A one-dimensional cluster A₃B with contact forces

The real line holds three bosons A of mass 1 and one particle B of mass 2. H = Σpᵢ²/2mᵢ + Σgᵢⱼδ(xᵢ − xⱼ) over six pairs (ħ = 1), where g(AA) = −3 and g(AB) = −1. Is A₃B stable, and where is the bottom E of its spectrum?

Decimal bounds, including those on the margin of stability, are rounded outwards (lower ones down, upper ones up). Percentages come from the printed bounds.

A pair of reduced mass μ has the cusp exp(−κ|x|), with κ = −μg: κ(AA) = 3 × 1/2 = 3/2 and κ(AB) = 1 × 2/3 = 2/3. So A₂ is bound at −½ × 3/2 × 3 = −9/4 and AB is bound at −½ × 2/3 × 1 = −1/3.

Hall–Post: the internal kinetic energy is the sum of the pairs' relative ones with weights (mᵢ + mⱼ)/5, and each weight divides that pair's energy. That gives E ≥ −3 × (9/4)/(2/5) − 3 × (1/3)/(3/5) = −445/24 ≥ −18.5417.

Barta: E is at least the least Hψ/ψ of any positive ψ. The product ψ of the six cusps cancels every δ, and decays in each gap at the rate a = Σκ of the pairs spanning it. With vᵢ = −∂ᵢ ln ψ/mᵢ, the two orderings up to reflection have
ordering | a | v | Hψ/ψ = −Σ½mv² | probability
AAAB | 11/3, 13/3, 2 | −11/3, −2/3, 7/3, 1 | −121/18 − 2/9 − 49/18 − 1 = −32/3 | 11/17
AABA | 11/3, 13/3, 11/3 | −11/3, −2/3, 1/3, 11/3 | −121/18 − 2/9 − 1/9 − 121/18 = −124/9 | 6/17
The least value, in AABA, proves E ≥ −124/9 ≥ −13.7778. The probabilities go as 1/Πa, and averaging gives E ≤ −200/17 ≤ −11.7647.

The v need not be a gradient. Squaring ∂ᵢ + mᵢvᵢ proves E ≥ −max Σ½mv² whenever the separation speeds of two neighbours, before and after their exchange, add up to at least −2g: 6 for AA and 2 for AB. The optimum rounds to this, with v reversed and negated in mirror images.
ordering | v | Σ½mv²
AAAB | −3.88, −0.88, 2.12, 1.33 | 11.9305
AABA | −3.56, −0.56, 0.44, 3.23 | 11.90365
In AAAB, for instance, AA has 2 × 3 = 6 and AB has −0.79 + 2.79 = 2 with AABA. Hence E ≥ −11.9305.

For an upper bound, let the rate in a gap depend freely on the two groups that it separates: a = 3.6 for A–A₂B, 2.4 for B–A₃ and 4.5 for A₂–AB.
ordering | probability | v | Σ½mv² | contacts Σga
AAAB | 0.6000 | −3.6, −0.9, 2.1, 1.2 | 10.53 | −10.8 − 13.5 − 2.4 = −26.7
AABA | 0.4000 | −3.6, −0.9, 0.45, 3.6 | 13.57 | −10.8 − 4.5 − 3.6 = −18.9
The unrounded entries give E ≤ −11.8350, and sums of 3, 8 and 24 such functions, with identical particles told apart and then symmetrized, give −11.8617, −11.8763 and −11.8797 (0.60 s).

Against E ≤ −11.8797, relative gaps are 56% for Hall–Post, 16% for Barta and 0.33% for the unrounded v, whose bound is −11.9184 (4 ms). Uncertified, the optimum's multipliers (and the trial state) give probability 0.550 (0.576) to AAAB and 0.450 (0.424) to AABA, while ⟨δ⟩ is 2.12 (2.11) for AA and 1.59 (1.58) for AB.

The same bound on the fragments gives thresholds of −9 for B + A₃, at least −3.5539 for A + A₂B and −31/12 for A₂ + AB. So A₃B is stable, by at least 2.8797 and at most 2.9184, against B + A₃.